Heat-bath dynamics of binary sequences without 0000 or 111

Each site of an infinite chain holds 0 or 1. There may be no string 0000 and no string 111. A configuration's weight has a factor 2 for each 1. At rate 1 each site is redrawn given all the others. Bound the generator's gap Δ in equilibrium.

All bounds are rounded outwards (lower ones down, upper ones up). The percentage width comes from the printed bounds, as does the percentage after “at least”, which is rounded down.

Minus the generator is H = Σhᵢ, with projectors hᵢ = 1 − (conditional average over site i). In each context, with a dot for that site, the odds of 0:1 are
1:2 in 001·001 001·010 001·011 010·010 010·011 010·100 010·101 100·100 100·101 101·001 101·010 101·011 110·010 110·011 110·100 110·101
Elsewhere its value is forced.
The moves connect all fillings of 5 or more sites, so only constants are invariant.

On 2 free sites (in parentheses) between fixed ones, the nonzero blocks of H are
000(10,11)001 (and 13 more with this spectrum): [[2,−2], [−1,1]]/3, eigenvalues 0, 1
001(00,01,10)010 (and 11 more with this spectrum): [[4,−2,−2], [−1,1,0], [−1,0,1]]/3, eigenvalues 0, 1/3, 5/3
010(01,10,11)001 (and 8 more with this spectrum): [[2,0,−2], [0,2,−2], [−1,−1,2]]/3, eigenvalues 0, 2/3, 4/3

On 3 free sites, the slowest blocks of H are
001(001,010,011,101)001 (and 3 more with this spectrum): [[4,0,−2,−2], [0,2,−2,0], [−1,−1,2,0], [−1,0,0,1]]/3, characteristic polynomial x(x − 1)(9x² − 18x + 4), eigenvalues 0, (3 − √5)/3, 1, (3 + √5)/3
001(001,010,011,100,101)010 (and 7 more with this spectrum): [[4,0,−2,0,−2], [0,2,−2,0,0], [−1,−1,2,0,0], [0,0,0,2,−2], [−1,0,0,−1,2]]/3, characteristic polynomial x(9x² − 12x + 2)(9x² − 24x + 14), eigenvalues 0, (2 − √2)/3, (4 − √2)/3, (2 + √2)/3, (4 + √2)/3
010(001,010,011,101,110)001 (and 3 more with this spectrum): [[4,0,−2,−2,0], [0,4,−2,0,−2], [−1,−1,2,0,0], [−1,0,0,1,0], [0,−1,0,0,1]]/3, characteristic polynomial x(9x² − 15x + 2)(9x² − 21x + 8), eigenvalues 0, (5 − √17)/6, (7 − √17)/6, (5 + √17)/6, (7 + √17)/6

The transfer matrix on 000, 001, 010, 011, 100, 101, 110 is [[0,2,0,0,0,0,0], [0,0,1,2,0,0,0], [0,0,0,0,1,2,0], [0,0,0,0,0,0,1], [1,2,0,0,0,0,0], [0,0,1,2,0,0,0], [0,0,0,0,1,2,0]]. From x²(x⁵ − 2x³ − 6x² − 6x − 4) = 0 its top eigenvalue is 2.410, with left vector (1, 2.830, 3.174, 6.348, 2.410, 4.820, 2.634) and right (1, 1.205, 1.587, 0.6585, 1.415, 1.205, 1.587). Unrounded, these give P(0001) = 0.0370, P(0010) = 0.0690, P(0011) = 0.0572, P(0100) = 0.0690, P(0101) = 0.117, P(0110) = 0.155, P(1000) = 0.0370, P(1001) = 0.0892, P(1010) = 0.117, P(1011) = 0.0975, P(1100) = 0.0572, P(1101) = 0.0975, which add up to 1 before rounding.

Upper bounds. A test function Σₓe^(ikx)uₓ gives Δ ≤ f/S, its Dirichlet form over its variance, per site. Below, [w] is 1 where the string w occurs and 0 elsewhere. For u = [0] at k = 2π/3, f sums probability × rate × |change|² over one direction of each move that contributes: 100(1→0)1 0.0404 × 1/3 × 1; 10(1→0)01 0.0740 × 1/3 × 1; 10(1→0)1 0.0975 × 1/3 × 1; 1(1→0)001 0.0404 × 1/3 × 1; 1(1→0)01 0.0975 × 1/3 × 1. S is the Fourier sum of the covariances at all distances, and both come from unrounded values. The best few distinct bounds from each length of string, with k the best multiple of π/2 or π/3 for each u:
u | mean | covariance at distance 0, 1, … | k | S | f | Δ ≤
[0] | 0.504 | 0.250, −0.0911, −0.0309 | 2π/3 | 0.4692 | 0.1166 | 0.249
[01] | 0.341 | 0.225, −0.116, 0.00111 | 2π/3 | 0.4187 | 0.1626 | 0.389
[11] | 0.155 | 0.131, −0.0239, −0.0239 | 2π/3 | 0.229 | 0.0919 | 0.402
[011] | 0.155 | 0.131, −0.0239, −0.0239 | 2π/3 | 0.229 | 0.0919 | 0.402
[101] | 0.215 | 0.169, −0.0462, 0.0278 | 2π/3 | 0.238 | 0.0896 | 0.377
[0110] | 0.155 | 0.131, −0.0239, −0.0239, 0.0203 | 2π/3 | 0.229 | 0.0919 | 0.402
Optimizing u on 4, 5, 6, 7, 9 sites (5, 9, 15, 27, 80 parameters, 0.09 s) gives Δ ≤ 0.1979, 0.1968, 0.1962, 0.1959, 0.1958 at k = 11π/16.

Lower bounds. Let εₘ be the least nonzero level of m consecutive terms with the worst fixed boundary. Terms more than 3 apart commute, so their products are ≥ 0, and ‖h‖ ≤ 1. Squaring the block and adding its translates, as Knabe did, then gives Δ ≥ (mεₘ − 3²)/(m − 3), which no length below makes positive. More flexibly, a semidefinite program makes Σᵢⱼhᵢhⱼ/(m − |i − j|) − γΣhᵢ/m + Y⊗1 − 1⊗Y ≥ 0 on the block, where Y acts on the excited states of m − 1 terms, within each class of strings that they connect. Over all translates Y cancels and only distant products are missing, so H² ≥ γH and Δ ≥ γ.
m | largest matrix | εₘ ≥ | that boundary | unknowns in Y | γ | seconds
4 | 10 | 0.1243 | 010…001 | 304 | 0.0496 | 0.2
5 | 17 | 0.1243 | 011…001 | 1038 | 0.168 | 0.6
6 | 30 | 0.1265 | 011…001 | 3347 | 0.1930 | 9
7 | 52 | 0.1251 | 100…001 | – | not run | 0.06
8 | 90 | 0.1328 | 100…001 | – | not run | 0.1
9 | 156 | 0.1347 | 100…001 | – | not run | 0.5

What mattered at m = 5. Each version of that inequality is limited by a worst block state (uncertified), whose products at distance 0, 1, … add up to about the best γ, in units of its energy. With Y = 0 it has 15, 15, 40, 15, 15% of its energy on successive terms (averaged over degenerate states), whereas Y forces equal shares.
version | % of its energy in the leading contexts | products by distance | γ
Y = 0 | 001·001: 22, 100·100: 22, 001·011: 8, 110·100: 8, the rest: 40 | 1.000, −0.590, −0.627, −0.003, 0.013 | none
no products beyond distance 3 | 001·010: 17, 010·100: 17, 010·010: 14, 010·101: 10, the rest: 42 | 1.000, −0.493, −0.439, 0.064 | 0.131
full | 001·010: 15, 010·100: 15, 010·101: 12, 101·010: 12, the rest: 46 | 1.000, −0.532, −0.382, 0.075, 0.008 | 0.168

So 0.1930 ≤ Δ ≤ 0.1958, a width of 1.4% of the upper bound. The level ε₉ ≤ 0.1348, with 8, 11, 22, 5, 8, 5, 22, 11, 8% of its energy on successive terms, lies at least 30% below Δ: the ends put it inside the bulk gap.